Raising a lower bound for paired electrons, a few operators at a time: 6 electrons in 7 orbitals of the molecule C#CB=C with its C1–C2 bond stretched to 1.80 Å

The molecule C₃H₃B (SMILES C#CB=C, with its heavy atoms numbered from the left), with its C1–C2 bond stretched from 1.21 to 1.80 Å. It lies in the yz plane. Bond lengths in Å: C2–B 1.46. We keep 6 electrons in 7 localized RHF/cc-pVDZ orbitals, and freeze the other 20. Filled in the mean field: 1 = σ(C1–C2), 2 = πy(C2–B), 3 = πx(C1–C2). Empty: 4 = py(C1), 5 = πx*(C1–C2), 6 = σ*(C1–C2), 7 = πy*(C2–B).

We keep only the states in which every orbital is empty or holds a pair (seniority zero), so that each orbital is a pseudospin. Let b_p remove the pair from orbital p, and n_p = b_p†b_p. Operators on different orbitals commute, b_p b_p = 0 and b_p b_p† = 1 − n_p. Then H = Σ ε_p n_p + Σ_(p<q) [V_pq n_p n_q + K_pq (b_p†b_q + b_q†b_p)], where ε is the energy of a pair, V the repulsion of two pairs and K the exchange integral. It is defined by these rounded values, in millihartree, and any others are zero.
ε1 = −5132, ε2 = −3799, ε3 = −3921, ε4 = −3855, ε5 = −3716, ε6 = −4078, ε7 = −2079
V12 = 1501, V13 = 1647, V14 = 1748, V15 = 1678, V16 = 2051, V17 = 1037, V23 = 1103, V24 = 1072, V25 = 1706, V26 = 1651, V27 = 1285, V34 = 1816, V35 = 1170, V36 = 1709, V37 = 780, V45 = 1271, V46 = 1807, V47 = 773, V56 = 1846, V57 = 1321, V67 = 1132
K12 = 30, K13 = 45, K14 = 32, K15 = 25, K16 = 163, K17 = 11, K23 = 5, K24 = 48, K25 = 18, K26 = 23, K27 = 72, K34 = 23, K35 = 72, K36 = 27, K37 = 1, K45 = 7, K46 = 35, K47 = 7, K56 = 38, K57 = 7, K67 = 11

E₀ is the lowest energy of this H for 3 pairs. Leaving out states can only raise the energy, so a lower bound for this H is not one for the whole active space. ⟨H⟩ is linear in the moments, the expectation values of normal-ordered products. As H is real, we can take the state to be real, so that a product and its adjoint have the same moment. Minimizing ⟨H⟩ over all values of the moments that meet a chosen set of necessary conditions is a semidefinite program, and gives a lower bound (the moment or sum-of-squares hierarchy, or bootstrap).

The conditions that we impose are:
- Products of occupations have the moments of some probability distribution over determinants with 3 pairs. Any other moment has the box bounds ±0.5.
- The square O†O has ⟨O†O⟩ ≥ 0 for every real combination O of the operators in a chosen basis, so that their moment matrix ⟨A†B⟩ is positive semidefinite. The basis can hold products of b, b† and n on up to two orbitals. The matrix has a block for each change in the number of pairs: b (with nb), b† (with nb†), b†b (with 1, n and nn), bb and b†b†. A moment enters the program when it first appears in H or in a condition, so a larger basis can bring new unknowns. So we test a candidate on the known part of its matrix, leaving out the operators whose products with it are new moments.

This H is small enough to diagonalize, so we do that first. To make a trial state, we take the main kets of the exact lowest state, and optimize and round their amplitudes. This trial state, which we don't normalize, gives an upper bound. Its kets list the orbitals that hold a pair.
ψ = 500|1 2 3⟩ − 71|1 2 4⟩ − 62|2 3 6⟩ − 41|1 2 5⟩ − 38|1 3 7⟩ − 25|1 3 4⟩ − 23|1 3 5⟩ − 10|2 3 4⟩ + 9|1 4 5⟩ + 9|2 4 6⟩ − 8|1 2 6⟩ − 8|1 3 6⟩ − 7|2 3 5⟩ + 5|2 5 6⟩ + 5|1 4 7⟩ + 5|3 6 7⟩ + 4|3 4 6⟩ + 3|3 5 6⟩ + 3|1 5 7⟩ + 2|2 4 5⟩ − 2|2 3 7⟩
Its energy is U ≈ −8641.039, and its correlation energy, counted from its first ket, is 40. The orbitals hold 1.97, 1.98, 1.95, 0.05, 0.02, 0.03 and 0.01 electrons, each rounded separately. By the gap we mean U minus the lower bound, and by a gain or loss a rise or fall of the lower bound. We also use E₀ to judge our progress and decide when to stop.

We start with an empty basis. The bound is then −9301.

At each step we look for single operators or small groups that would rule out the current minimizer, and shortlist them, mainly by cheap estimates that use ψ. We try each candidate by solving again, and keep the one that raises the bound most per operator. Those that we show or work through are picked afterwards: the winner, and a sample that favours large gains and violations. Choices are made before rounding, and ties or very near ties are broken arbitrarily. Gains, losses and computed bounds follow from the rounded gaps, so a very small gain or loss shows as zero. Moments, matrix entries, weights and other diagnostics are each rounded from unrounded values, so they can disagree in the last digits, or show as zero when small. Numbers are computed in floating point unless they are called proved. Proved bounds are rounded outwards, and the windows between them come from the printed numbers, as do percentages. By the minimizer we mean the optimal moments, taken near their analytic centre if they aren't unique.

In tables, O combines the new operators, and perhaps some already in the basis, so that its square has a negative average at the minimizer.

Steps 1 to 3, showing only what we keep:
step | gap | add | O | ⟨O†O⟩ | in ψ | gain
1 | 660 | n1, b1†b6 | b1†b6 + 0.4 n1 | −0.24 | 0.075 | 142
2 | 518 | b3, b5, b6 | b5 + b6 + 0.6 b3 | −1.8 | 0.27 | 117
3 | 401 | b2, b4, b7 | b4 + b6 + b7 + 0.7 b2 | −4.6 | 0.35 | 227

The dual solution is a certificate: it writes ⟨H⟩ as the bound plus nonnegative terms, such as weighted squares. A term's slack is its value in ψ, so the slacks add up to the gap and show where the bound, or ψ, falls short. In a tight certificate, an operator's square can therefore have a large weight only if the operator nearly annihilates ψ. A certificate's split into squares isn't unique, so squares that we quote in different places can come from different splits.

Step 4. The gap is 173.6. We try 26 candidates, and show 9.
Slack in each block or other part of the certificate, leaving out any that rounds to zero: box bounds 148, determinants 6, b†b 1, b 19.
Terms with most slack, taking at most one from each block: 90(0.5 + ⟨b1†b3⟩) has 46; 64(0.5 + ⟨b1†b4⟩) has 31; 60(0.5 + ⟨b1†b2⟩) has 30.
The off-diagonal moments that lower the minimizer's energy most, relative to ψ, are ⟨b1†b3⟩ = −0.5 (0.01 in ψ; coefficient 90 in ⟨H⟩, counting every term with this moment), ⟨b1†b4⟩ = −0.5 (−0.02 in ψ; coefficient 64 in ⟨H⟩), ⟨b1†b2⟩ = −0.5 (0.00 in ψ; coefficient 60 in ⟨H⟩) and ⟨b2†b4⟩ = −0.33 (−0.05 in ψ; coefficient 96 in ⟨H⟩).
add | O | ⟨O†O⟩ | in ψ | gain
b1†b3 | b1†b3 + 0.4 n1 | −0.24 | 0.18 | 31.0
b1†b4 | b1†b4 + 0.4 n1 | −0.23 | 0.14 | 22.4
b1 | b7 + 0.9 b5 + 0.7 b1 | −0.79 | 0.48 | 91.4
n2b3 | b3 − 0.9 n2b3 − 0.5 b2 | −0.21 | 0.26 | 3.7
n3b5 | b5 − 0.6 n3b5 + 0.2 b3 | −0.033 | 0.014 | 3.8
b1†, b3† | b1† + 0.9 b3† | −0.78 | 0.047 | 40.0
b3†, n3b1† | n3b1† + 0.9 b3† | −0.79 | 0.047 | 40.1
n1b2†, n2b1† | n1b2† + n2b1† | −0.94 | 0.034 | 28.4
n1b3†, n3b1† | n3b1† + 0.9 n1b3† | −0.81 | 0.047 | 40.1
We keep b1. To see why b6 and b1 go together, note that b6|2 3 6⟩ = b1|1 2 3⟩. These kets have amplitudes −62 and 500 in ψ, so they cancel in b6 + 0.12 b1. Its square averages to 0.00052 in ψ, against 0.016 for b6 alone. The new certificate has b1 in the square of b6 + 0.34 b4 + 0.26 b5 + 0.2 b1 + …, with weight 464, and its cross terms with b1 supply all of the coefficient 64 of ⟨b1†b4⟩ in ⟨H⟩.

Step 5. The gap is 82.2. We try 23 candidates, and show 11.
Slack by part: box bounds 57, determinants 6, b 19.
Terms with most slack: 67(0.5 + ⟨b1†b3⟩) has 34; 34(0.5 + ⟨b1†b2⟩) has 17; the square of b4 + 0.33 b2 + 0.3 b6 + 0.29 b5 + … with weight 150 has 14.
(a) The minimizer has ⟨b1†b3⟩ = −0.5 (0.01 in ψ; coefficient 90 in ⟨H⟩), ⟨n1⟩ = 0.99, ⟨n3⟩ = 0.90 and ⟨n1n3⟩ = 0.90. For O = b1†b3 + 0.4 n1,
⟨O†O⟩ = [⟨n3⟩ − ⟨n1n3⟩] + 0.16⟨n1⟩ + 0.8⟨b1†b3⟩ = 0.00 + 0.16 − 0.40 = −0.24, against 0.18 in ψ.
Adding b1†b3 would bring in the new moment ⟨n1b3†b6⟩, and constrain ⟨b1†b3⟩, whose box-bound term has slack 34. It gains 25.2.
(b) For O = b3 − 0.9 n1b3 + 0.5 b1,
⟨O†O⟩ = ⟨n3⟩ + 0.81⟨n1n3⟩ + 0.25⟨n1⟩ − 1.8⟨n1n3⟩ + ⟨b1†b3⟩ = 0.90 + 0.73 + 0.25 − 1.62 − 0.50 = −0.24, against 0.28 in ψ.
Adding n1b3 would bring in 5 new moments. It gains 25.2.
(c) For O = n3b1† + 0.9 n1b3†,
⟨O†O⟩ = [⟨n3⟩ − ⟨n1n3⟩] + 0.81[⟨n1⟩ − ⟨n1n3⟩] + 1.8⟨b1†b3⟩ = 0.00 + 0.07 − 0.90 = −0.83, against 0.047 in ψ.
Adding n1b3† and n3b1† would constrain ⟨b1†b3⟩, whose box-bound term has slack 34. They gain 30.7.
Gains from other candidates: n1b2 → 13.2; n2b1 → 9.8; n2b3 → 3.3; n2b4 → 4.8; n3b1 → 9.2; b1† and n1b3† → 30.7; b3† and n3b1† → 30.7; n1b2† and n2b1† → 16.4.
We keep b1†b3.

Step 6. The gap is 57.0. We try 29 candidates, and show 8.
Slack by part: box bounds 22, determinants 6, b†b 9, b 20.
Terms with most slack: 34(0.5 + ⟨b1†b2⟩) has 17; the square of b4 + 0.48 b6 + 0.33 b2 + 0.3 b5 + … with weight 148 has 14.
(a) The minimizer has ⟨b1†b2⟩ = −0.5 (0.00 in ψ; coefficient 60 in ⟨H⟩), ⟨b2†b3⟩ = 0.5 (0.01 in ψ; coefficient 10 in ⟨H⟩), ⟨n1⟩ = 0.98, ⟨n2⟩ = 0.95, ⟨n3⟩ = 0.88 and ⟨b1†b3⟩ = −0.14. For O = b2† + 0.7 b1† − 0.6 b3†,
⟨O†O⟩ = [1 − ⟨n2⟩] + 0.49[1 − ⟨n1⟩] + 0.36[1 − ⟨n3⟩] + 1.4⟨b1†b2⟩ − 1.2⟨b2†b3⟩ − 0.84⟨b1†b3⟩ = 0.05 + 0.01 + 0.04 − 0.70 − 0.60 + 0.12 = −1.08, against 0.02 in ψ.
Adding b1†, b2† and b3† gains 25.9.
(b) The minimizer has ⟨n1n2⟩ = 0.94. For O = b1†b2 + 0.4 n1,
⟨O†O⟩ = [⟨n2⟩ − ⟨n1n2⟩] + 0.16⟨n1⟩ + 0.8⟨b1†b2⟩ = 0.01 + 0.16 − 0.40 = −0.23, against 0.18 in ψ.
Adding b1†b2 would bring in the new moments ⟨n1b2†b3⟩ and ⟨n1b2†b6⟩. It gains 12.2.
(c) For O = b2† + n2b1†,
⟨O†O⟩ = [1 − ⟨n2⟩] + [⟨n2⟩ − ⟨n1n2⟩] + 2⟨b1†b2⟩ = 0.05 + 0.01 − 1.00 = −0.94, against 0.034 in ψ.
Adding b2† and n2b1† gains 15.9.
Gains from other candidates: n2n3 → 5.0; n1b2 → 12.2; n3b2 → 2.1; b1† and b2† → 15.8; n1b2† and n2b1† → 15.9.
We keep b1†b2.

If a square averages to −v at the minimizer, forcing it up to zero should raise the bound by about kv²/2, where k is its stiffness. A new operator often gains more than that, since it allows other squares too. One extra solve gives the stiffness of every square: 1/k = gᵀ(∇²Φ)⁻¹g, where g is the gradient of that average with respect to the independent moments, and Φ = −μ Σ log det is the interior-point solver's barrier, summed over the blocks and scalar inequalities, at the central path's point with μ = gap/200. These estimates can be a poor guide, so we leave them out at steps where box bounds account for much of the gap, and out of a step's table, or its set of worked examples, if that has an estimate far above the gap.

Step 7. The gap is 44.8. We try 32 candidates, and show 9.
(a) The minimizer has ⟨b2†b4⟩ = −0.33 (−0.05 in ψ; coefficient 96 in ⟨H⟩), ⟨n2n4⟩ = 0.149 (0.02 in ψ), ⟨n2⟩ = 0.95 and ⟨n4⟩ = 0.15. For O = b4 − 0.7 n2b4 + 0.3 b2,
⟨O†O⟩ = ⟨n4⟩ + 0.49⟨n2n4⟩ + 0.09⟨n2⟩ − 1.4⟨n2n4⟩ + 0.6⟨b2†b4⟩ = 0.150 + 0.073 + 0.086 − 0.209 − 0.198 = −0.098, against 0.064 in ψ.
Adding n2b4 would bring in 5 new moments, and give the enlarged matrix the lowest eigenvalue −0.063, whose eigenvector's square has stiffness 2300, which suggests a gain of 4.6. It gains 7.6.
(b) The minimizer has ⟨b1†b2⟩ = −0.15 (0.00 in ψ; coefficient 60 in ⟨H⟩), ⟨n1⟩ = 0.98 and ⟨n1n2⟩ = 0.928. For O = b1†b2 + 0.7 n1 − 0.7 n1n2,
⟨O†O⟩ = [⟨n2⟩ − ⟨n1n2⟩] + 0.49⟨n1⟩ + 0.49⟨n1n2⟩ + 1.4⟨b1†b2⟩ − 0.98⟨n1n2⟩ = 0.022 + 0.480 + 0.455 − 0.210 − 0.909 = −0.162, against 0.026 in ψ.
Adding n1n2 would bring in the new moments ⟨n2b1†b3⟩ and ⟨n2b1†b6⟩, and give eigenvalue −0.084 and stiffness 3600, so we expect 13. It gains 3.7.
(c) The minimizer has ⟨b2†b3⟩ = 0.5 (0.01 in ψ; coefficient 10 in ⟨H⟩), ⟨n3⟩ = 0.85 and ⟨n2n3⟩ = 0.80. For O = n3b2† − 0.9 b3†,
⟨O†O⟩ = [⟨n3⟩ − ⟨n2n3⟩] + 0.81[1 − ⟨n3⟩] − 1.8⟨b2†b3⟩ = 0.05 + 0.12 − 0.90 = −0.73, against 0.012 in ψ.
Adding b3† and n3b2† would give eigenvalue −0.40 and stiffness 290, so we expect 23. They gain 4.7.
Gains from other candidates: n2 → 3.6; b2†b3 → 4.8; n3 → 5.4; n2n3 → 7.1; n3b2 → 1.6; n2b3† and n3b2† → 4.7.
We keep n2b4.

Step 8. The gap is 37.2. We try 32 candidates, and show 11.
Terms with most slack: the square of b1†b3 + 0.55 b1†b2 + 0.27 n1 + 0.17 b1†b6 with weight 141 has 12; the square of b6 + 0.99 b4 + 0.95 b5 + 0.34 b1 + … with weight 137 has 8; 515⟨n1n2n5⟩ has 3.3.
(a) The minimizer has ⟨n1b2†b3⟩ = 0.48 (0.01 in ψ; coefficient 0 in ⟨H⟩), ⟨n1⟩ = 0.98, ⟨n3⟩ = 0.93 and ⟨n2n3⟩ = 0.91. For O = b2†b3 − 0.4 n1,
⟨O†O⟩ = [⟨n3⟩ − ⟨n2n3⟩] + 0.16⟨n1⟩ − 0.8⟨n1b2†b3⟩ = 0.02 + 0.16 − 0.38 = −0.20, against 0.16 in ψ.
Adding b2†b3 would bring in the new moments ⟨n3b1†b2⟩ and ⟨b1†b3†b2b6⟩, and give eigenvalue −0.19 and stiffness 150, so we expect 2.7. It gains 2.3.
(b) The minimizer has ⟨b1†b2⟩ = −0.15 (0.00 in ψ; coefficient 60 in ⟨H⟩), ⟨n2⟩ = 0.94, ⟨n1n2⟩ = 0.92 and ⟨n1n2n3⟩ = 0.88. For O = b1†b2 + 0.6 n1 − 0.6 n2n3,
⟨O†O⟩ = [⟨n2⟩ − ⟨n1n2⟩] + 0.36⟨n1⟩ + 0.36⟨n2n3⟩ + 1.2⟨b1†b2⟩ − 0.72⟨n1n2n3⟩ = 0.020 + 0.353 + 0.328 − 0.180 − 0.634 = −0.113, against 0.039 in ψ.
Adding n2n3 would bring in the new moment ⟨n2n3b1†b6⟩, and give eigenvalue −0.10 and stiffness 4000, so we expect 20. It gains 9.9.
Gains from other candidates: b3†b2 → 2.3; n1b4 → 1.4; n2b3 → 1.6; n2b5 → 1.1; n3b2 → 1.6; n3b5 → 0.3; n1b2† and n2b1† → 4.7; n2b3† and n3b2† → 2.3; b1†b3† and b1†b6† → 7.3.
We keep n2n3. Note that n2n3|1 2 3⟩ = n1|1 2 3⟩. So this ket of ψ is annihilated by n2n3 − n1. Its square averages to 0.051 in ψ, against 1.0 for n2n3 alone. The new certificate has n2n3 in the square of b1†b3 + 0.66 b1†b2 + 0.61 n1 − 0.59 n2n3, with weight 54.

Step 9. The gap is 27.31. We try 32 candidates, and show 10.
Slack by part: box bounds 2.0, determinants 6.0, b†b 3.9, b 15.4.
Terms with most slack: the square of b5 + 0.77 b4 + 0.5 b6 + 0.31 b3 + … with weight 175 has 9; 516⟨n1n2n5⟩ has 3.3.
(a) The minimizer has ⟨n1b2†b3⟩ = 0.48 (0.01 in ψ; coefficient 0 in ⟨H⟩), ⟨n1⟩ = 0.98, ⟨n3⟩ = 0.91, ⟨n2n3⟩ = 0.88 and ⟨n1n2n3⟩ = 0.87. For O = b2†b3 − 0.7 n1 + 0.5 n2n3,
⟨O†O⟩ = [⟨n3⟩ − ⟨n2n3⟩] + 0.49⟨n1⟩ + 0.25⟨n2n3⟩ − 1.4⟨n1b2†b3⟩ − 0.7⟨n1n2n3⟩ = 0.03 + 0.48 + 0.22 − 0.67 − 0.61 = −0.55, against 0.055 in ψ.
Adding b2†b3 would bring in the new moments ⟨n3b1†b2⟩ and ⟨b1†b3†b2b6⟩, and give eigenvalue −0.32 and stiffness 120, so we expect 6.1. It gains 2.32.
(b) The minimizer has ⟨b2†b3⟩ = 0.5 (0.01 in ψ; coefficient 10 in ⟨H⟩) and ⟨n2⟩ = 0.94. For O = b2† − n2b3†,
⟨O†O⟩ = [1 − ⟨n2⟩] + [⟨n2⟩ − ⟨n2n3⟩] − 2⟨b2†b3⟩ = 0.06 + 0.06 − 1.00 = −0.88, against 0.015 in ψ.
Adding b2† and n2b3† would give eigenvalue −0.44 and stiffness 80, so we expect 7.7. They gain 2.13.
Gains from other candidates: b1†b4 → 2.26; b3†b2 → 2.32; n1b4 → 2.27; n2b3 → 1.48; n2b5 → 1.63; b2† and b3† → 2.07; b3† and n3b2† → 2.17; n2b3† and n3b2† → 2.21.
We keep b2†b3.

Step 10. The gap is 24.99. We try 31 candidates, and show 7.
(a) The minimizer has ⟨n2b4†b5⟩ = 0.039 (0.011 in ψ; coefficient 0 in ⟨H⟩), ⟨n2n4⟩ = 0.06 and ⟨n2n5⟩ = 0. For O = n2b5 − 0.5 n2b4,
⟨O†O⟩ = ⟨n2n5⟩ + 0.25⟨n2n4⟩ − ⟨n2b4†b5⟩ = 0.000 + 0.015 − 0.039 = −0.024, against 0.0001 in ψ.
Adding n2b5 would bring in 4 new moments, and give eigenvalue −0.030 and stiffness 2400, so we expect 1.1. It gains 2.02.
(b) The minimizer has ⟨b1†b4⟩ = −0.18 (−0.02 in ψ; coefficient 64 in ⟨H⟩), ⟨n1n4⟩ = 0.080 (0.02 in ψ), ⟨n1⟩ = 0.98 and ⟨n4⟩ = 0.080. For O = b4 − 0.8 n1b4 + 0.2 b1,
⟨O†O⟩ = ⟨n4⟩ + 0.64⟨n1n4⟩ + 0.04⟨n1⟩ − 1.6⟨n1n4⟩ + 0.4⟨b1†b4⟩ = 0.080 + 0.051 + 0.039 − 0.128 − 0.072 = −0.030, against 0.033 in ψ.
Adding n1b4 would bring in 5 new moments, and give eigenvalue −0.027 and stiffness 2400, so we expect 0.87. It gains 2.25.
Gains from other candidates: the constant → 0.47; b1†b4 → 2.24; n1n2 → 0.45; b1†, b3† and b4† → 3.74; b2b4 and b2b5 → 2.02.
We keep n1b4. The new certificate has n1b4 in the square of n1b4 − 0.98 b4 − 0.09 b1 − 0.03 n2b4, with weight 140.

Step 11. The gap is 22.74. We try 30 candidates, and show 10.
(a) The minimizer has ⟨n2b4†b5⟩ = 0.037 (0.011 in ψ; coefficient 0 in ⟨H⟩), ⟨n2n4⟩ = 0.03 and ⟨n2n5⟩ = 0. For O = b2b5 − 0.7 b2b4,
⟨O†O⟩ = ⟨n2n5⟩ + 0.49⟨n2n4⟩ − 1.4⟨n2b4†b5⟩ = 0.000 + 0.015 − 0.052 = −0.037, against 0.0003 in ψ.
Adding b2b4 and b2b5 would give eigenvalue −0.025 and stiffness 12000, so we expect 3.8. They gain 2.08.
(b) For O = n2b5 − 0.7 n2b4,
⟨O†O⟩ = ⟨n2n5⟩ + 0.49⟨n2n4⟩ − 1.4⟨n2b4†b5⟩ = 0.000 + 0.015 − 0.052 = −0.037, against 0.0003 in ψ.
Adding n2b5 would bring in 5 new moments, and give eigenvalue −0.039 and stiffness 4300, so we expect 3.3. It gains 2.08.
Gains from other candidates: n3 → 0.48; b4†b2 → 0.93; b5†b4 and n2n5 → 2.05; n1n2 → 0.23; n3n6 → 0.13; n4b6 → 0.42; b1†, n1b2† and n1b6† → 1.55; b1†b3† and b2†b3† → 0.36.
We keep n2b5.

Step 12. The gap is 20.66. We try 30 candidates, and show 8.
(a) The minimizer has ⟨b3†b5⟩ = −0.22 (−0.08 in ψ; coefficient 144 in ⟨H⟩), ⟨n2b3†b5⟩ = 0.00 (−0.08 in ψ; coefficient 0 in ⟨H⟩), ⟨n3⟩ = 0.96, ⟨n5⟩ = 0.05, ⟨n2n3⟩ = 0.93 and ⟨n2n5⟩ = 0.00. For O = b2†b3 + 0.9 b2†b5,
⟨O†O⟩ = [⟨n3⟩ − ⟨n2n3⟩] + 0.81[⟨n5⟩ − ⟨n2n5⟩] + 1.8[⟨b3†b5⟩ − ⟨n2b3†b5⟩] = 0.03 + 0.04 − 0.40 = −0.33, against 0.010 in ψ.
Adding b2†b5 would bring in 4 new moments, and give eigenvalue −0.18 and stiffness 1600, so we expect 26, except that a gain can't exceed the gap. It gains 8.12.
(b) For O = b5 + 0.8 b3 − 0.7 n2b3,
⟨O†O⟩ = ⟨n5⟩ + 0.64⟨n3⟩ + 0.49⟨n2n3⟩ + 1.6⟨b3†b5⟩ − 1.4⟨n2b3†b5⟩ − 1.12⟨n2n3⟩ = 0.05 + 0.61 + 0.46 − 0.35 + 0.00 − 1.04 = −0.27, against 0.007 in ψ.
Adding n2b3 would bring in 4 new moments, and give eigenvalue −0.13 and stiffness 3000, so we expect 25, except that a gain can't exceed the gap. It gains 8.13.
(c) The minimizer has ⟨b3†b5⟩ = −0.217 (−0.08 in ψ; coefficient 144 in ⟨H⟩), ⟨n3n5⟩ = 0.029 (0.002 in ψ) and ⟨n5⟩ = 0.053. For O = b3†b5 + 0.2 n3 + 0.06,
⟨O†O⟩ = [⟨n5⟩ − ⟨n3n5⟩] + 0.04⟨n3⟩ + 0.0036 + 0.52⟨b3†b5⟩ + 0.024⟨n3⟩ = 0.024 + 0.038 + 0.004 − 0.113 + 0.023 = −0.024, against 0.031 in ψ.
Adding the constant, n3 and b3†b5 would bring in 4 new moments, and give eigenvalue −0.16 and stiffness 1100, so we expect 14. They gain 8.67, and separately they gain 0.19, 0.48 and 0.00.
Gains from other candidates: n2, n3 and b3†b5 → 8.86; b2†b4 → 1.42; n3 and b3†b5 → 8.14; b5†, n2b5† and n5b3† → 7.66; b2†b3† and b2†b5† → 7.44.
We keep n2b3. Note that n2b3|1 2 3⟩ = b3|1 2 3⟩. So this ket of ψ is annihilated by n2b3 − b3. Its square averages to 0.010 in ψ, against 1.0 for n2b3 alone. The new certificate has n2b3 in the square of n2b3 − 0.98 b3 + 0.8 n2b5 − 0.4 b5 + …, with weight 86.

Step 13. The gap is 12.53. We try 32 candidates, and show 6.
Terms with most slack: the square of b4 + 0.49 b6 + 0.45 b5 + 0.44 b7 + … with weight 297 has 4.3; the square of b1†b3 + 0.62 n1 − 0.6 n2n3 + 0.37 b1†b2 + … with weight 69 has 3.1.
Off the diagonal, the energy is lowered most by ⟨b2†b4⟩ = −0.12 (−0.05 in ψ; coefficient 96 in ⟨H⟩), ⟨b1†b6⟩ = −0.136 (−0.122 in ψ; coefficient 326 in ⟨H⟩), ⟨b1†b4⟩ = −0.08 (−0.02 in ψ; coefficient 64 in ⟨H⟩) and ⟨b1†b3⟩ = −0.028 (0.006 in ψ; coefficient 90 in ⟨H⟩).
add | lowest eigenvector of the enlarged matrix | eigenvalue −v | eigenvector's square in ψ | k | kv²/2 | gain
n2 | 0.6 b1†b3 + 0.5 n2 − 0.4 b1†b2 − 0.3 b2†b3 + … | −0.021 | 0.012 | 800 | 0.18 | 0.90
b3†b2 | 0.8 b1†b2 + 0.5 b3†b2 + 0.2 n1 − 0.2 n2n3 + … | −0.020 | 0.027 | 370 | 0.07 | 0.25
b3†b2, b4†b2 | 0.7 b1†b2 + 0.6 b3†b2 + 0.3 n1 − 0.3 n2n3 + … | −0.051 | 0.023 | 470 | 0.61 | 0.88
b3†b2, b4†b2, n1n2 | 0.6 b1†b2 + 0.5 b3†b2 + 0.4 n1 − 0.3 n1n2 + … | −0.058 | 0.021 | 600 | 1.0 | 2.49
b6†b1 | 0.5 b1†b2 − 0.5 n2n3 + 0.5 n1 − 0.07 b6†b1 + … | −0.0041 | 0.022 | 92000 | 0.77 | 0.43
n4b7 | 0.7 b7 − 0.5 n4b7 + 0.3 n2b4 − 0.3 b4 + … | −0.0039 | 0.0013 | 210000 | 1.6 | 1.02
We keep n4b7.

Step 14. The gap is 11.51. We try 31 candidates, and show 7.
Slack by part: determinants 1.6, b†b 4.1, b 5.8.
add | eigenvector | −v | in ψ | k | kv²/2 | gain
b3†b2 | 0.8 b1†b2 + 0.6 b3†b2 + 0.1 n1 − 0.1 n2n3 + … | −0.054 | 0.028 | 330 | 0.48 | 0.52
b6†b1 | 0.5 n2n3 − 0.5 b1†b2 − 0.5 n1 + 0.07 b6†b1 + … | −0.0041 | 0.022 | 97000 | 0.82 | 0.40
n1n2 | 0.7 b1†b3 + 0.6 n1n2 − 0.3 b1†b2 − 0.3 n2n3 + … | −0.046 | 0.016 | 650 | 0.69 | 1.03
n4b5 | 0.7 b5 − 0.6 n4b5 − 0.3 b4 − 0.2 b7 + … | −0.0043 | 0.00025 | 65000 | 0.60 | 1.03
n5b4 | 0.5 n5b4 − 0.5 b4 + 0.5 b5 + 0.4 n2b4 + … | −0.0039 | 0.00036 | 69000 | 0.52 | 0.98
b1†, b2†, b4† | 0.7 b2† + 0.7 b1† + 0.1 b4† | −0.034 | 0.021 | 5100 | 2.9 | 1.31
b1†b2†, b2†b5† | 0.7 b1†b2† + 0.7 b2†b5† | −0.057 | 0.0040 | 270 | 0.44 | 0.49
We keep n1n2. Note that n1n2|1 2 3⟩ = n1|1 2 3⟩. So this ket of ψ is annihilated by n1n2 − n1. Its square averages to 0.011 in ψ, against 1.0 for n1n2 alone. The new certificate has n1n2 in the square of n1n2 − b1†b2 − 0.87 n1 − 0.18 b2†b3 + …, with weight 24.

Step 15. The gap is 10.48. We try 31 candidates, and show 10.
add | eigenvector | −v | in ψ | k | kv²/2 | gain
1 | 0.8 b2†b3 + 0.4 n2n3 − 0.2 b1†b3 − 0.4 + … | −0.0051 | 0.0061 | 6400 | 0.08 | 0.16
b1†b5 | 0.8 b1†b5 + 0.5 n1 − 0.4 n1n2 | −0.028 | 0.0024 | 510 | 0.20 | 0.24
b6†b2 | 0.8 b1†b2 + 0.4 n1 − 0.3 n1n2 + 0.1 b6†b2 + … | −0.012 | 0.0042 | 38000 | 2.7 | 0.92
n1b5 | 0.8 b5 − 0.6 n1b5 + 0.2 n2b4 − 0.2 n1b4 + … | −0.0020 | 0.0017 | 66000 | 0.13 | 0.20
n2b1 | 0.7 b5 + 0.5 b1 − 0.5 n2b1 + 0.3 b4 + … | −0.030 | 0.0065 | 510 | 0.23 | 0.32
n4b5 | 0.7 b5 − 0.5 n4b5 − 0.3 b4 − 0.2 b7 + … | −0.0048 | 0.00021 | 63000 | 0.73 | 1.15
n4b6 | 0.5 b4 − 0.5 n1b4 − 0.5 b6 + 0.4 n4b6 + … | −0.0013 | 0.0025 | 120000 | 0.10 | 0.21
n5b4 | 0.5 n5b4 + 0.5 b5 − 0.5 b4 + 0.4 n2b4 + … | −0.0045 | 0.00034 | 62000 | 0.63 | 0.98
b3†, n3b1†, n2b6† | 0.9 n3b1† + 0.4 b3† + 0.1 n2b6† | −0.017 | 0.0074 | 25000 | 3.6 | 2.49
b1†b2†, b2†b5† | 0.7 b1†b2† + 0.7 b2†b5† | −0.042 | 0.0039 | 250 | 0.22 | 0.21
We keep n4b5. The new certificate has n4b5 in the square of n2b5 − 0.68 b5 − 0.58 n2b4 + 0.58 n4b5 + …, with weight 295.

Step 16. The gap is 9.33. We try 31 candidates, and show 13.
Terms with most slack: the square of b4 + 0.55 b5 + 0.51 b6 − 0.31 n2b5 + … with weight 307 has 3.4; the square of b1†b3 + 0.44 n1 − 0.41 n2n3 + 0.1 b1†b6 + … with weight 87 has 2.5.
(a) The minimizer has ⟨n2b1†b3⟩ = −0.019 (0.006 in ψ; coefficient 0 in ⟨H⟩) and ⟨n2b1†b4⟩ = −0.08 (−0.02 in ψ; coefficient 0 in ⟨H⟩). For A = b1†b2, B = b3†b2, C = b4†b2 and D = b6†b2,
⟨A†A⟩ = ⟨n2⟩ − ⟨n1n2⟩ = 0.017
⟨A†B⟩ = ⟨n2b1†b3⟩ = −0.019, ⟨B†B⟩ = ⟨n2⟩ − ⟨n2n3⟩ = 0.042
⟨A†C⟩ = ⟨n2b1†b4⟩ = −0.079, ⟨B†C⟩ = ⟨n2b3†b4⟩ = −0.16, ⟨C†C⟩ = ⟨n2⟩ − ⟨n2n4⟩ = 0.94
⟨A†D⟩ = ⟨n2b1†b6⟩ = −0.13, ⟨B†D⟩ = ⟨n2b3†b6⟩ = −0.02, ⟨C†D⟩ = ⟨n2b4†b6⟩ = 0.01, ⟨D†D⟩ = ⟨n2⟩ − ⟨n2n6⟩ = 0.96
So O = A + 0.7B + 0.2C + 0.1D has ⟨O†O⟩ = −0.047, against 0.013 in ψ.
Adding b3†b2, b4†b2 and b6†b2 would bring in the new moments ⟨b1†b2†b3b4⟩, ⟨b1†b2†b3b6⟩ and ⟨b1†b2†b4b6⟩, and give eigenvalue −0.037 and stiffness 3300, so we expect 2.3. They gain 2.80, and separately they gain 0.10, 0.56 and 0.86.
(b) The minimizer has ⟨b1†b5⟩ = −0.046 (−0.014 in ψ; coefficient 50 in ⟨H⟩), ⟨n1⟩ = 0.982, ⟨n2⟩ = 0.980, ⟨n5⟩ = 0.020, ⟨n1n2⟩ = 0.963, ⟨n2n5⟩ = 0.007 and ⟨n2b1†b5⟩ = −0.015. For O = b1†b2† + 0.9 b2†b5†,
⟨O†O⟩ = [1 − ⟨n1⟩ − ⟨n2⟩ + ⟨n1n2⟩] + 0.81[1 − ⟨n2⟩ − ⟨n5⟩ + ⟨n2n5⟩] + 1.8[⟨b1†b5⟩ − ⟨n2b1†b5⟩] = 0.001 + 0.006 − 0.056 = −0.049, against 0.0068 in ψ.
Adding b1†b2† and b2†b5† would give eigenvalue −0.027 and stiffness 260, so we expect 0.09. They gain 0.08. The new minimizer satisfies this square mainly by moving ⟨b1†b5⟩ from −0.046 to −0.022.
Gains from other candidates: b1†b5 → 0.12; b3†b1 → 0.09; b6†b2 → 0.86; n2b1 → 0.16; n3b2 → 0.03; n5b4 → 0.47; n6b4 → 0.62; b3†, n3b1† and n2b6† → 2.38; n1b2†, n2b1† and n1b6† → 0.82; n1b2†, n2b1† and n2b6† → 0.85; b3b4 and b4b5 → 0.24.
We keep b3†b2, b4†b2 and b6†b2. Note that b1†b2|2 3 6⟩ = b6†b2|1 2 3⟩. These kets have amplitudes −62 and 500 in ψ, so they cancel in b1†b2 + 0.12 b6†b2. Its square averages to 0.00062 in ψ, against 0.016 for b1†b2 alone. The new certificate has b6†b2 in the square of b1†b2 + 0.38 b3†b2 + 0.28 n1 + 0.14 b6†b2 + …, with weight 100.

Step 17. The gap is 6.53. We try 30 candidates, and show 9.
Slack by part: determinants 1.4, b†b 1.1, b 4.0.
Terms with most slack: the square of b4 − 0.51 n2b4 + 0.49 b5 + 0.25 b7 + … with weight 359 has 3.0; 408⟨n1n3n4⟩ has 1.0; the square of b1†b3 − 0.94 n1n2 + 0.94 n1 + 0.39 b1†b2 + … with weight 38 has 0.8.
(a) The minimizer has ⟨b1†b5⟩ = −0.10 (−0.01 in ψ; coefficient 50 in ⟨H⟩), ⟨n1⟩ = 0.98, ⟨n5⟩ = 0.02, ⟨n1n2⟩ = 0.96, ⟨n1n5⟩ = 0.02 and ⟨n2b1†b5⟩ = 0.00. For O = b1†b5 + 0.7 n1 − 0.6 n1n2,
⟨O†O⟩ = [⟨n5⟩ − ⟨n1n5⟩] + 0.49⟨n1⟩ + 0.36⟨n1n2⟩ + 1.4⟨b1†b5⟩ − 1.2⟨n2b1†b5⟩ − 0.84⟨n1n2⟩ = 0.000 + 0.480 + 0.346 − 0.140 + 0.000 − 0.806 = −0.120, against 0.012 in ψ.
Adding b1†b5 would bring in 8 new moments, and give eigenvalue −0.069 and stiffness 680, so we expect 1.6. It gains 1.10.
(b) The minimizer has ⟨n1n2b3†b4⟩ = −0.118 (−0.135 in ψ; coefficient 0 in ⟨H⟩), ⟨n3⟩ = 0.960 (0.973 in ψ), ⟨n1n3⟩ = 0.948, ⟨n2n4⟩ = 0.020 and ⟨n2b3†b4⟩ = −0.139. For O = n2b4 + 0.7 b3 − 0.6 n1b3,
⟨O†O⟩ = ⟨n2n4⟩ + 0.49⟨n3⟩ + 0.36⟨n1n3⟩ + 1.4⟨n2b3†b4⟩ − 1.2⟨n1n2b3†b4⟩ − 0.84⟨n1n3⟩ = 0.0200 + 0.4704 + 0.3413 − 0.1946 + 0.1416 − 0.7963 = −0.0176, against 0.0070 in ψ.
Adding n1b3 would bring in 5 new moments, and give eigenvalue −0.015 and stiffness 390, so we expect 0.04. It gains 0.15.
(c) The minimizer has ⟨n4b1†b5⟩ = −0.075 (0.00 in ψ; coefficient 0 in ⟨H⟩), ⟨n1n4⟩ = 0.03 and ⟨n4n5⟩ = 0.01. For O = n4b5 + 0.9 n4b1,
⟨O†O⟩ = ⟨n4n5⟩ + 0.81⟨n1n4⟩ + 1.8⟨n4b1†b5⟩ = 0.010 + 0.024 − 0.135 = −0.101, against 0.017 in ψ.
Adding n4b1 would bring in 5 new moments, and give eigenvalue −0.083 and stiffness 90, so we expect 0.31. It gains 0.25.
Gains from other candidates: b2†b5 and b2†b6 → 1.09; n2b1 → 2.06; n2b6 → 1.82; b5†, n5b1† and n2b5† → 1.12; n1b5†, n5b1† and n2b5† → 1.10; b1†b2† and b2†b5† → 1.12.
We keep n2b1.

Step 18. The gap is 4.47. We try 29 candidates, and show 6.
Terms with most slack: the square of b4 − 0.86 n2b4 + 0.39 b7 + 0.3 b5 + … with weight 379 has 1.3; 361⟨n1n3n4⟩ has 0.9; the square of b1†b2 − 0.25 n1n2 + 0.23 n1 + 0.14 b1†b3 + … with weight 220 has 0.5.
Off the diagonal, the energy is lowered most by ⟨b2†b4⟩ = −0.09 (−0.05 in ψ; coefficient 96 in ⟨H⟩), ⟨b1†b4⟩ = −0.045 (−0.020 in ψ; coefficient 64 in ⟨H⟩), ⟨b2†b7⟩ = −0.084 (−0.075 in ψ; coefficient 144 in ⟨H⟩) and ⟨b2†b5⟩ = −0.080 (−0.047 in ψ; coefficient 36 in ⟨H⟩).
add | eigenvector | −v | in ψ | k | kv²/2 | gain
b1†b4 | 0.7 b1†b4 − 0.6 b3†b2 + 0.3 b1†b3 − 0.09 b1†b2 + … | −0.030 | 0.0033 | 120 | 0.05 | 0.18
n1b5 | 0.6 n1b5 − 0.5 n4b5 − 0.3 n1b4 − 0.3 b5 + … | −0.0020 | 0.0010 | 61000 | 0.12 | 0.20
n5b4 | 0.6 b5 + 0.5 n5b4 − 0.4 b4 − 0.4 n4b5 + … | −0.0017 | 0.00016 | 220000 | 0.32 | 0.37
n7b3 | 0.7 n4b7 − 0.4 n2b3 + 0.4 b3 − 0.4 n7b3 + … | −0.00068 | 0.00059 | 230000 | 0.05 | 0.05
n4b5†, n5b4† | 0.8 n5b4† − 0.6 n4b5† | −0.0020 | 0.00036 | 160000 | 0.32 | 0.25
b1†b2†, b2†b3† | 0.8 b1†b2† + 0.6 b2†b3† | −0.0090 | 0.00027 | 18000 | 0.73 | 0.59
We keep n5b4.

With 25 operators added, the bound is −8645.14 and the gap is 4.10. We stop here to keep the program small.

Gains from completing one block: b†b → 4.03; b → 3.43; b† → 4.02; bb → 1.15; b†b† → 0.84.
Putting every allowed operator into the basis would leave a gap of 0.066.

To see which of the first 17 choices still matter, we take each out of the final basis in turn:
operators | gain when added | loss if removed now
n1, b1†b6 | 142 | 7.85
b3, b5, b6 | 117 | 259.0
b2, b4, b7 | 227 | 257.5
b1 | 91.4 | 67.9
b1†b3 | 25.2 | 0.10
b1†b2 | 12.2 | 8.73
n2b4 | 7.6 | 10.03
n2n3 | 9.9 | 0.02
b2†b3 | 2.32 | 0.00
n1b4 | 2.25 | 0.46
n2b5 | 2.08 | 12.13
n2b3 | 8.13 | 11.28
n4b7 | 1.02 | 2.29
n1n2 | 1.03 | 0.11
n4b5 | 1.15 | 0.31
b3†b2, b4†b2, b6†b2 | 2.80 | 4.67
n2b1 | 2.06 | 1.64

A cheaper search takes the candidate with the highest score per operator at each step, without trying the others. Let −v be the lowest eigenvalue that the candidate's block would have at the minimizer, and s the average in ψ of that eigenvector's square. From the same start, each score picks up to 13 operators, and stops sooner if it finds no candidate that fits. These are its picks, and the gap after each:
By the violation v: b4, b5 and b6 → 580; b7 → 555; b1 → 363; b3 → 245.1; b2 → 92.3; b1† and b2† → 76.0; b3† → 39.5; b4† → 34.2; n4b2† → 28.82; b6† → 16.51.
By the relative violation v/(v + s): n5b7† and n7b5† → 653; n6b7† and n7b6† → 642; n5b6† and n6b5† → 604; n1b2† and n2b1† → 574; n4b7† and n7b4† → 567; n4b6† and n6b4† → 532.
By their product v²/(v + s): b5, b6 and b7 → 604; b4 → 555; b1, b2 and b3 → 92.3; n1b2† and n2b1† → 76.0; b1†, b2† and b3† → 39.5; b4† → 34.2.
The search above left 27.31 after 13 operators.

The sum-of-squares certificate for the conditions that we chose, rounded to rational numbers and verified in exact arithmetic, proves E₀ ≥ −8645.14. These are some of its main squares:
weight | operator | slack
951 | n2b5 + 0.2 n2b4 − 0.19 b5 − 0.15 b4 + … | 0.18
849 | b7 − 0.36 n4b7 + 0.08 b2 + … | 0.13
613 | b6 + 0.17 b1 + 0.06 b5 + 0.06 b4 + … | 0.15
542 | b4 − 0.75 n2b4 + 0.52 n4b7 − 0.16 n5b4 + … | 0.79
306 | b1†b2 + 0.14 b3†b2 + 0.13 b6†b2 + 0.08 n1 + … | 0.45
207 | b5 − 0.56 n4b5 + 0.47 n5b4 + 0.28 b3 + … | 0.23

With the trial state, we have proved −8645.14 ≤ E₀ ≤ −8641.03, a window of 4.11, or 10% of ψ's correlation energy. Our earlier diagonalization gave E₀ ≈ −8641.10, so the lower bound is off by 4.04 and the upper by 0.07.